XY network of six spins with a staggered mode

With Pauli matrices X, Y, Z, and no cut-off on the quanta, whose energy is the unit,
H = h + a†a + gV(a + a†), g = 0.2,
h = 0.5(X₁X₂ + Y₁Y₂ + X₂X₃ + Y₂Y₃ + X₂X₅ + Y₂Y₅ + X₃X₄ + Y₃Y₄ + X₃X₆ + Y₃Y₆ + X₄X₅ + Y₄Y₅ + X₄X₆ + Y₄Y₆ + X₅X₆ + Y₅Y₆),
V = Z₁ − Z₂ + Z₃ − Z₄ + Z₅ − Z₆.
Enclose the lowest energy E.

Bounds are rounded outwards (lower ones down, upper ones up). Gaps come from the printed numbers.

h has the lowest level −3.9724. With |A|² = A†A, dropping |a + gV|² leaves h − 0.04V² ≥ −4.550, where
V² = 6 − 2(Z₁Z₂ − Z₁Z₃ + Z₁Z₄ − Z₁Z₅ + Z₁Z₆ + Z₂Z₃ − Z₂Z₄ + Z₂Z₅ − Z₂Z₆ + Z₃Z₄ − Z₃Z₅ + Z₃Z₆ + Z₄Z₅ − Z₄Z₆ + Z₅Z₆).
The bound ignores the commutators
C = [h, V] = 2i(X₁Y₂ − Y₁X₂ − X₂Y₃ + Y₂X₃ − X₂Y₅ + Y₂X₅ + X₃Y₄ − Y₃X₄ + X₃Y₆ − Y₃X₆ − X₄Y₅ + Y₄X₅ + X₅Y₆ − Y₅X₆),
D = [V, C] = −8(X₁X₂ + Y₁Y₂ + X₂X₃ + Y₂Y₃ + X₂X₅ + Y₂Y₅ + X₃X₄ + Y₃Y₄ + X₃X₆ + Y₃Y₆ + X₄X₅ + Y₄Y₅ + X₅X₆ + Y₅Y₆),
C†C = 56 − 8(Z₁Z₂ − X₁X₃ − Y₁Y₃ − X₁X₅ − Y₁Y₅ + Z₂Z₃ + Z₂Z₅ + Z₃Z₄ + Z₃Z₆ + Z₄Z₅ + Z₅Z₆) + 16(X₂X₄ + Y₂Y₄ + X₂X₆ + Y₂Y₆ + X₄X₆ + Y₄Y₆) + 24(X₃X₅ + Y₃Y₅) + 8(X₁Y₂X₃Y₄ − X₁Y₂Y₃X₄ − Y₁X₂X₃Y₄ + Y₁X₂Y₃X₄ + X₁Y₂X₃Y₆ − X₁Y₂Y₃X₆ − Y₁X₂X₃Y₆ + Y₁X₂Y₃X₆ − X₁Y₂X₄Y₅ + X₁Y₂Y₄X₅ + Y₁X₂X₄Y₅ − Y₁X₂Y₄X₅ + X₁Y₂X₅Y₆ − X₁Y₂Y₅X₆ − Y₁X₂X₅Y₆ + Y₁X₂Y₅X₆ − X₂X₃Y₄Y₅ − X₂Y₃Y₄X₅ − Y₂X₃X₄Y₅ − Y₂Y₃X₄X₅ − X₂X₃Y₅Y₆ − X₂Y₃X₅Y₆ − Y₂X₃Y₅X₆ − Y₂Y₃X₅X₆ − X₃X₄Y₅Y₆ − X₃Y₄Y₅X₆ − Y₃X₄X₅Y₆ − Y₃Y₄X₅X₆) + 16(X₂Y₃X₄Y₅ + Y₂X₃Y₄X₅ + X₂Y₃Y₅X₆ + Y₂X₃X₅Y₆ + X₃Y₄X₅Y₆ + Y₃X₄Y₅X₆).

Eigenstates have ⟨[H, Va]⟩ = ⟨(C − V)a − gV²⟩ = 0. Adding cg times this and its adjoint turns the square into |a + g(1 − c)V − gcC|², and leaves h − g²[(1 + c²)V² − c(1 − c)D + c²C†C]. Its lowest level, a lower bound on E for any c, is at least −4.351 at c = 0.1, −4.307 at 0.15, −4.301 at 0.2, −4.334 at 0.25 and −4.408 at 0.3 (near the best of eleven values tried, 20 ms in all). For c = 0.2 the operator is
h − 0.0416V² + 0.0064D − 0.0016C†C.

The adiabatic bound works with the coordinate q = (a + a†)/2 instead. The zero-point energy of an oscillator of frequency κ gives a†a ≥ (1 − κ²)q² − (1 − κ)/2, and what is left can be minimized at each q. The lowest level of h + 0.4qV is concave in q, so it lies above its chords, and its slope is at most 2.4 in size. At q = 0, ±0.2, …, ±1.4 it is at least −3.973, −4.013, −4.127, −4.302, −4.523, −4.781, −5.069, −5.382. With κ = 0.5 the worst piece is −3.639 − 1.105q + 0.75q² − 0.25, at q ≈ 0.737, so E ≥ −4.297. A finer and wider grid gives −4.292 at κ = 0.45, and a coherent state at q = 0.15 gives E ≤ −3.972.

Ritz gives −4.127 with 1 quantum, −4.163 with 2, −4.17519 with 4 and −4.1756577 with 8. From below, E ≥ x if every 64×64 pivot Fₙ = h + n − x − (n + 1)g²VFₙ₊₁⁻¹V is positive, where a completed square shows Fₙ ≥ n/2 for large n. With that and Ritz at 19 quanta, E is in [−4.1756579, −4.1756578] (90 ms). Relative to the shift from h's level (≈ 0.203) the gaps are 184% (square), 62% (commutator) and 57% (adiabatic).

uncertified means | h | V² | D | C†C
lowest level at c = 0 | −3.90 | 16.28 | 68.18 | 99.75
at c = 0.2 | −3.90 | 16.15 | 68.17 | 102.58
Ritz state, with ⟨a†a⟩ ≈ 0.15 | −3.79 | 15.33 | 66.65 | 118.71

As g varies, with the lower bounds on the left:
g | square | commutator (c) | adiabatic (κ) | E | coherent state
0.05 | −4.005 | −3.990 (0.15) | −3.992 (0.97) | [−3.983, −3.982] | −3.972
0.1 | −4.104 | −4.044 (0.15) | −4.044 (0.88) | [−4.014, −4.013] | −3.972
0.15 | −4.280 | −4.142 (0.2) | −4.133 (0.7) | [−4.074, −4.073] | −3.972
0.2 | −4.550 | −4.301 (0.2) | −4.292 (0.45) | [−4.176, −4.175] | −3.972
0.3 | −5.495 | −5.004 (0.2) | −5.130 (0.1) | [−4.775, −4.774] | −4.658
0.4 | −7.241 | −6.789 (0.1) | −7.096 (0.05) | [−6.641, −6.640] | −6.607